Extended Bose–Hubbard model on the square–octagon lattice at filling 1

Each site of the infinite square–octagon lattice (the 4.8.8 tiling, whose squares are joined by link bonds) holds any number of bosons, n = b†b. A site has 2 square bonds and 1 link bond.
H = −Σ_square K_ij − ½ Σ_link K_ij + 3 Σ_square n_i n_j + (3/2) Σ_link n_i n_j + Σ u_i, with K_ij = b_i†b_j + h.c. and u = 10n(n − 1).
Bound e, the lowest energy per site at mean density ⟨n⟩ = 1.

Bounds and percentage ranges are rounded outwards (lower ends down, upper ends up). Gaps and other percentages come from the printed numbers.

Anderson's bound writes H as a sum of overlapping cluster Hamiltonians h, each at least its lowest level. A chemical potential handles the density: replacing u by v = u − 8.3n shifts e by −8.3. Each h conserves N = Σ n, so small N can be diagonalized (levels at or near the minimum are rounded down, to certified floors). For the tail of large N, h is bounded by a sum of one-site floors, since ±K_ij ≤ n_i + n_j, and n_i n_j ≥ 0.
A square bond has h = −K₁₂ + 3n₁n₂ + 0.4(v₁ + v₂). On |1, 1⟩, |2, 0⟩ (symmetrized) it is [−3.64, −2; −2, 1.36]. For N = 0…3 the lowest levels are 0, −4.32, −4.3416, 1.795. For whole n the floor is 4n² − 8.32n ≥ 5n − 10.64 on each end, so h ≥ 5N − 21.28, which is at least −1.28 from N = 4 on.
A link bond has 1/2 times the h of a square bond.
So e ≥ 8.3 − 4.3416 + 1/2 × (−2.1708) ≥ 2.873.

For the star of bonds around a site, let h be 0.83u − 11.32n at the centre, plus the mean of 0.16u − 4.09n − K + 3n n_centre over its 2 square neighbours, plus 0.01u − 0.72n − 0.25K + 0.75n n_centre for its link neighbour. For N = 0…7 the lowest levels are 0, −11.379, −12.156, −12.705, −12.7113, −12.526, −12.159, −11.633, and none is below −10.984 from there to N = 21. For whole n the floor is 8.3n² − 20.87n ≥ 2n − 14.57 on the centre, 0.8n² − 3.345n ≥ 2n − 8.835 on each of 2 tips and 0.1n² − 1.07n ≥ 2n − 23.55 on one tip, so h ≥ 2N − 55.79, which is at least −11.79 from N = 22 on. The stars add up to H with u replaced by u − 16.13n, so e ≥ 16.13 − 12.7113 ≥ 3.418.

Trial states bound e from above. The best Gutzwiller product of one-site states that was found has n = 1. On-site energy 0, neighbours' interaction 3.75 and hopping 0 give e ≤ 3.750. Products of clusters of 2 sites, holding 1/2 of the square bonds, give 3.634. Those of 4 sites, holding all the square bonds, give 3.510. A pair gas starts from n = 1 everywhere, with energy 3.75. Exciting a bond to (|2, 0⟩ + |0, 2⟩)/√2 costs Δ = 17 and 37/2, with matrix element τ = 2 and 1 on square and link bonds. Let ψ be the square root of a distribution that excites disjoint bonds with weight y² each, y = 0.11 and 0.051. As ψ ≥ 0 and no off-diagonal element of H is positive, other hops can be dropped, and a bond that is excited with probability w adds at most w(Δ − 2τ/y). The monomer–dimer recursion gives w ≥ 0.01162 and 0.002475. With 1 and 1/2 bonds per site that adds at most −0.250, so e ≤ 3.500.

In the table, a cluster's bonds first have equal weights within a class, each with its share of its ends. Then each u, n, K_ij and n_i n_j gets its own weight. The chemical potential is optimized for every entry. Sectors up to the listed N (lower for a row's smaller clusters) are certified one by one, on symmetric states, which hold the lowest level by Perron–Frobenius. A double star is a bond and every bond that touches it. 'With all neighbours' adds every adjacent site, and all bonds among them. An asterisk means that the tail's floor is reached, so a higher N could do better. Gaps from the reweighted bounds to 3.500 are relative to T = 0.471, the size of the retained hopping energy in the pair gas.
clusters | sites | N ≤ | states in the largest sector | e ≥ (equal) | e ≥ (reweighted) | gap | seconds
bonds | 2, 2 | 24 | 13 | 2.873 | 2.873 | 133% | 0.1
stars | 4 | 17 | 615 | 3.335 | 3.418* | 17% | 1
4-rings + link bonds | 4, 2 | 8 | 29 | 3.256 | 3.271 | 49% | 0.08
double stars | 6, 6 | 25 | 71253 | 3.369 | 3.457* | 9.1% | 130
bonds with all neighbours | 6, 6 | 25 | 71253 | 3.393 | 3.464* | 7.6% | 130
4-rings with all neighbours | 8 | 19 | 85514 | 3.444* | 3.454* | 9.8% | 45

For the bonds with all neighbours, leaving the weights of n, of u or of the bonds unoptimized gives 3.445, 3.402 or 3.432. With all weights free, also making equivalent sites agree on every P(n) up to n = 4 gives 3.466. Thus 3.466 ≤ e ≤ 3.500, and the Gutzwiller bound is too high by 53% to 61% of T.

With the hopping scaled by s, using reweighted stars:
s | e ≥ | Gutzwiller e ≤ | its largest |⟨b⟩|
1/4 | 3.732 | 3.750 | 0
1/2 | 3.675 | 3.750 | 0
3/4 | 3.572 (limited by the tail) | 3.750 | 0
5/4 | 3.208 (limited by the tail) | 3.750 | 0
3/2 | 2.943 (limited by the tail) | 3.728 | 0.37
2 | 2.259 | 3.337 | 0.67
As e is concave in s, the true hopping energy at s = 1 is at least (2.943 − 3.5)/0.5 = −1.114 and at most (3.5 − 3.675)/0.5 = −0.35.